Barta's bound for the XXZ model on a triangulated polyhedron with 12 vertices

For 12 spins 1/2, H = Σ (−SᵢˣSⱼˣ − SᵢʸSⱼʸ + SᵢᶻSⱼᶻ) over 30 bonds: the path 1–2–…–12, 1–4, 1–8, 1–9, 2–4, 2–7, 2–8, 3–5, 3–7, 4–9, 4–10, 5–7, 5–10, 6–10, 6–11, 7–11, 8–11, 8–12, 9–12, 10–12. Bound the lowest energy E with total Sᶻ = 0, and the step from E to the lowest energy with Sᶻ = 1.

Bounds are rounded outwards (lower ones down, upper ones up) unless marked “about”. Errors and the step's range come from the printed bounds.

Every exchange element is −1/2, though the graph has odd loops, so E ≥ min Hψ/ψ for any ψ > 0 on the 924 configurations with 6 spins down. If a counts antiparallel bonds, ψ = 1 has Hψ/ψ = 7.5 − a. As a is at most 20 and averages 30×2×6×6/(12×11) = 180/11, −12.5 ≤ E ≤ −8.863.

Take ψ = tᵃ with t = 1.19. Exchanging an antiparallel bond's spins adds −½t^(the change in a) to the diagonal energy. The worst configuration at each a:
a | configurations | down spins of the worst | Hψ/ψ
20 | 44 | {2,3,6,8,9,10} | −2.5 − ½(12t⁻¹ + 8t⁻²) ≥ −10.367
19 | 112 | {2,5,7,8,9,10} | −2 − ½(2t + 4 + 10t⁻¹ + 3t⁻²) ≥ −10.451
18 | 144 | {2,4,6,7,9,10} | −1.5 − ½(t² + 5t + 3 + 7t⁻¹ + t⁻² + t⁻³) ≥ −10.275
17 | 184 | {1,3,6,7,8,9} | −1 − ½(t³ + 3t² + 5t + 1 + 6t⁻¹ + t⁻³) ≥ −10.260
16 | 156 | {1,5…9} | −0.5 − ½(4t² + 12t) ≥ −10.473
15 | 112 | {1,3,4,6,9,10} | −½(t⁵ + t⁴ + 3t³ + 3t² + 3t + 2t⁻¹ + 2t⁻³) ≥ −10.067
14 | 72 | {1,2,5,6,7,8} | 0.5 − ½(2t⁴ + 5t³ + 2t² + 4t + t⁻¹) ≥ −9.935
13 | 32 | {1,2,3,6,7,8} | 1 − ½(t⁵ + 2t⁴ + 4t³ + 2t² + 2t + 2t⁻¹) ≥ −9.016
12 | 52 | {1,4,5,6,9,10} | 1.5 − ½(4t⁵ + 4t⁴ + 4t³) ≥ −10.654
11 | 8 | {1,2,3,4,7,8} | 2 − ½(t⁶ + 2t⁴ + 4t³ + 4t) ≥ −7.176
10 | 8 | {1…5,7} | 2.5 − ½(t⁶ + 4t⁵ + 2t³ + 3t²) ≥ −7.502
So E ≥ −10.654. Raising t worsens the row a = 12, and lowering it a = 19. Numerically, those values of a hold 0.57% and 27% of the true state's weight.

For comparison, H is half the sum of the stars of 4, 5 and 6 bonds around every site, with the minima −(4 + 2)/4, −(5 + 2)/4 and −(6 + 2)/4, so E ≥ ½(−4×1.5 − 4×1.75 − 4×2) = −10.5.

The eigenvector certifies −9.76333 ≤ E ≤ −9.76332. Barta's and Rayleigh's bounds, each optimized, with parameters counted after symmetry and errors relative to that upper end:
  tᵃ (1 parameter): −10.470 (7.2%) and −9.725 (0.39%)
  a factor per bond (5 parameters): −10.299 (5.5%) and −9.742 (0.22%)
  + pairs at distance 2 (10 parameters): −9.989 (2.3%) and −9.7611 (0.023%)
  + all pairs (10 parameters): −9.989 (2.3%) and −9.7611 (0.023%)
Rayleigh's best t is about 1.229, and at its unrounded value Barta's bound is about −12.4.

With 5 spins down, such functions give [−9.518, −9.297]. So by them alone the step lies between −9.518 + 9.7611 = 0.2431 and −9.297 + 9.989 = 0.692. That sector's eigenvector certifies [−9.30023, −9.30022], and the two eigenvectors narrow the difference to [0.46309, 0.46311].